Making a bootstrap see the offset charge of a Cooper-pair box with Josephson energy −2 cos φ − sin 3φ + 0.25 cos 4φ

An island has H = 4(n − g)² + V in units of e²/2C, with V = −2 cos φ − sin 3φ + 0.25 cos 4φ and offset charge g = 0.1. The phase has period 2π, and n = −i d/dφ counts Cooper pairs, with no cut-off. Bound the ground energy E₀.

Bounds, including those on ε and the shift, are rounded outwards (lower ones down, upper ones up). Gaps and percentages come from the printed numbers.

The charging energy is 4n² − 0.8n + 0.04. With u = exp(iφ), n − g has the same commutators as n, so squares alone can't prove more than the ground energy at g = 0. But charges are integers, which makes P = n(n − 1) nonnegative.

The bound that ignores the offset is min ε, where ε is the local energy of any exp F at g = 0. Take
  F = 0.34 cos φ + 0.02 sin 3φ − 0.01 cos 4φ
  ∂F = −0.34 sin φ + 0.06 cos 3φ + 0.04 sin 4φ
  ε = −0.2416 − 0.64 cos φ − 0.0096 sin φ + 0.2312 cos 2φ − 0.0816 sin 2φ + 0.0544 cos 3φ − 0.28 sin 3φ − 0.39 cos 4φ + 0.0816 sin 4φ − 0.0544 cos 5φ − 0.0072 cos 6φ − 0.0096 sin 7φ + 0.0032 cos 8φ
A sum of squares proves ε ≥ −1.16, so E₀ ≥ −1.16. With more harmonics,
  F = 0.46 cos φ − 0.02 cos 2φ + 0.01 sin 2φ + 0.03 sin 3φ
  ε = −0.4434 − 0.0936 cos φ − 0.0224 sin φ + 0.1032 cos 2φ − 0.0056 sin 2φ − 0.0736 cos 3φ + 0.1168 sin 3φ + 0.2524 cos 4φ + 0.1624 sin 4φ − 0.0072 cos 5φ − 0.0144 sin 5φ − 0.0162 cos 6φ
Now ε ≥ −0.85, so E₀ ≥ −0.85.

Level L imposes ⟨O†O⟩ ≥ 0 on products of up to L of V's exponentials, or up to L − 1 and one charge, and ⟨O†PO⟩ ≥ 0 on products of up to L − 1. The duals are checked exactly. The gap is the distance to the best upper bound, relative to the shift E₀(g) − E₀(0) ≈ 0.0257.

L | free moments | lower bound without P | with P | gap | seconds
1 | 24 | −0.677 | −0.677 | 9.0 | 0.04
2 | 74 | −0.47038 | −0.44774 | 0.12 | 0.9
3 | 122 | −0.470370531 | −0.444720368 | 7.8×10⁻⁸ | 4

A trial state with |n| ≤ 30 gives E₀ ≤ −0.444720366. At g = 0, the last bound without P and a similar trial state put E₀(0) in [−0.470370531, −0.470370530], so the shift lies in [0.025650162, 0.025650165]. At level 2 the heaviest term with P is about 0.65 O†PO, with O ≈ 1 − 0.1u − 0.2u⁻¹, rounded to tenths and without any smaller terms.

kept at level 2 (selected cases) | lower bound | part of the full gain
no P | −0.47038 | 0%
only ⟨P⟩ ≥ 0 | −0.47038 | 0%
everything | −0.44774 | 100%

The last optimum without P has ⟨n⟩ = g and ⟨n(n − 1)⟩ = 0.0094, so ⟨P⟩ ≥ 0 by itself doesn't exclude it.

As the offset varies:

g | E₀, from level 2 and a trial state
0.2 | [−0.3769, −0.3723]
0.3 | [−0.2747, −0.2692]
0.4 | [−0.1764, −0.1699]
0.5 | [−0.1329, −0.1267]